Casimir inequalities for a spin-½ Heisenberg strip with two sites, one triangle and one square per cell

Each cell n ∈ ℤ has spins aₙ and bₙ of length ½ (ħ = 1), and

H = Σₙ [aₙ·bₙ + bₙ·aₙ₊₁ + aₙ·aₙ₊₁ + bₙ·bₙ₊₂].

Bound the ground-state energy per cell, e, in exact rationals by adding angular momenta.

Bounds and percentage ranges are rounded outwards (lower ends down, upper ends up). The gap and percentages come from the printed bounds.

Averaged over n, let x = ⟨aₙ·bₙ + bₙ·aₙ₊₁⟩/2, y = ⟨aₙ·aₙ₊₁⟩ and z = ⟨bₙ·bₙ₊₂⟩, so that e = 2x + y + z. A block here is two groups of spins, with one coupling inside each and one between them. The pairs in a group of total length A add up to [A(A + 1) − Σs(s + 1)]/2, and groups of lengths A ≥ B have a scalar product in [−B(A + 1), AB]. A block's lowest level, averaged over its images under the lattice's symmetries, is a linear inequality on the means, and a linear program combines these.

Single bonds give x ≥ −3/4, y ≥ −3/4 and z ≥ −3/4, so e ≥ −3/2 − 3/4 − 3/4 = −3.

Blocks of three spins:
- (a₁ + b₁ + a₂)² ≥ 3/4 (spin ½ or more) puts its three pairs' sum at or above (3/4 − 3×3/4)/2, so 2x + y ≥ −3/4 (the last optimum had −9/4).
- b₃·(b₁ + b₅) ≥ −½×(1 + 1), so z ≥ −1/2 (was −3/4).
Then e = (2x + y) + z ≥ −3/4 − 1/2 = −5/4 = −1.25. An optimal point is x = −1/8, y = −1/2, z = −1/2. Such blocks of four, five or six gain nothing in x, y and z alone.

Bring in the uncoupled p = ⟨aₙ·bₙ₊₁ + bₙ·aₙ₊₂⟩/2, q = ⟨aₙ·bₙ₊₂ + bₙ·aₙ₊₃⟩/2 and r = ⟨bₙ·bₙ₊₄⟩, which must cancel in the end:
- With b₁ + a₃ + a₄ + b₅ of length 0, 1 or 2, 4 b₃·(b₁ + a₃ + a₄ + b₅) + b₁·a₃ + b₁·a₄ + b₁·b₅ + a₃·a₄ + a₃·b₅ + a₄·b₅ is at least 0 − 3/2 = −3/2, −4 − 1/2 = −9/2 or −6 + 3/2 = −9/2, so 8x + y + 8z + 2p + 2q + r ≥ −9/2.
- a₂·(a₁ + a₃) ≥ −½×(1 + 1), so y ≥ −1/2.
- With a₁ + a₂ of length 0 or 1, −2 b₃·(a₁ + a₂) + a₁·a₂ is at least 0 − 3/4 = −3/4 or −1 + 1/4 = −3/4, so y − 2p − 2q ≥ −3/4.
- b₁·b₅ ≤ ½×½, so r ≤ 1/4.
Then e = (1/2)(2x + y) + (1/8)(8x + y + 8z + 2p + 2q + r) + (1/4)y + (1/8)(y − 2p − 2q) − (1/8)r ≥ −3/8 − 9/16 − 1/8 − 3/32 − 1/32 = −19/16 = −1.1875. An optimal point is x = −1/8, y = −1/2, z = −7/16, p = 0, q = 1/8, r = 1/4.

Bring in the uncoupled t = ⟨aₙ·aₙ₊₂⟩, which must cancel in the end:
- With a₁ + b₁ + a₃ of length ½ or 3/2, 3 a₂·(a₁ + b₁ + a₃) + a₁·b₁ + a₁·a₃ + b₁·a₃ is at least −9/4 − 3/4 = −3 or −15/4 + 3/4 = −3, so 4x + 6y + p + t ≥ −3.
- With a₁ + b₁ of length 0 or 1, −2 a₃·(a₁ + b₁) + a₁·b₁ is at least 0 − 3/4 = −3/4 or −1 + 1/4 = −3/4, so x − 2p − 2t ≥ −3/4.
Then e = (7/20)(2x + y) + (1/8)(8x + y + 8z + 2p + 2q + r) + (1/15)(4x + 6y + p + t) + (1/30)(x − 2p − 2t) + (1/8)(y − 2p − 2q) − (1/8)r ≥ −21/80 − 9/16 − 1/5 − 1/40 − 3/32 − 1/32 = −47/40 = −1.175. An optimal point is x = −3/20, y = −9/20, z = −17/40, p = 3/40, q = 3/40, r = 1/4, t = 9/40.

All two-group blocks of up to six among nine consecutive spins (ordered a₁, b₁, a₂, …), with 12 unknowns, give e ≥ −1.1644 from 11 inequalities, a separate certificate that is not printed. The uncoupled p, q, r and t were picked with hindsight, by trying subsets of the means in this program's certificate.

From above, take products of blocks in which two groups at full length are coupled to their least total spin. The projection theorem gives the moments, and a bond between blocks has their product. Periods of 1, 2, 3 and 4 cells were searched.
- Single spins, repeated every four cells: point a₁, a₂, b₃, b₄ up and b₁, b₂, a₃, a₄ down. Then x = (−6×1/4 + 2×1/4)/8 = −1/8, y = (2×1/4 − 2×1/4)/4 = 0 and z = −1/4, so e ≤ −1/2 = −0.5.
- Pairs, repeated every cell: couple a₁ with b₁ to a singlet, so that ⟨a₁·b₁⟩ = −3/4. Then x = (−3/4 + 0)/2 = −3/8, y = 0 and z = 0, so e ≤ −3/4 = −0.75.
- Up to four spins, repeated every four cells: couple a₁ with a₂ to a singlet, so that ⟨a₁·a₂⟩ = −3/4; likewise b₁ with b₃; couple b₂ + a₄ (spin 1) with a₃ + b₄ (spin 1) to a singlet, so that, for example, ⟨b₂·a₃⟩ = −1/2. Then x = (6×0 − 2×1/2)/8 = −1/8, y = (−3/4 + 2×0 − 1/2)/4 = −5/16 and z = (−3/4 − 1/2 + 2×0)/4 = −5/16, so e ≤ −7/8 = −0.875.

Numerically, locally translation-invariant density matrices on 10 spins certify e ≥ −1.066 (0.7 s for the best cluster tried), and a matrix-product state of bond dimension 32 certifies e ≤ −0.989 (2 s). The gap between the rational bounds −1.1644 (from all two-group blocks) and −7/8 is 0.289, about 29% of |e| ≈ 0.989. By the numerical bounds, the rational lower bound's own error is 34 to 61% of that gap.

The matrix-product state has x = −0.126, y = −0.349, z = −0.388, p = 0.071, q = 0.050, r = 0.158 and t = 0.089 (uncertified). Its excess over −47/40, which includes its own error, is the sum of each inequality's slack times its multiplier:

inequality | slack | multiplier | product
2x + y ≥ −3/4 | 0.149 | 7/20 | 0.052
8x + y + 8z + 2p + 2q + r ≥ −9/2 | 0.439 | 1/8 | 0.055
4x + 6y + p + t ≥ −3 | 0.562 | 1/15 | 0.037
x − 2p − 2t ≥ −3/4 | 0.304 | 1/30 | 0.010
y − 2p − 2q ≥ −3/4 | 0.159 | 1/8 | 0.020
r ≤ 1/4 | 0.092 | 1/8 | 0.012

These products, from the rounded means, add up to 0.186.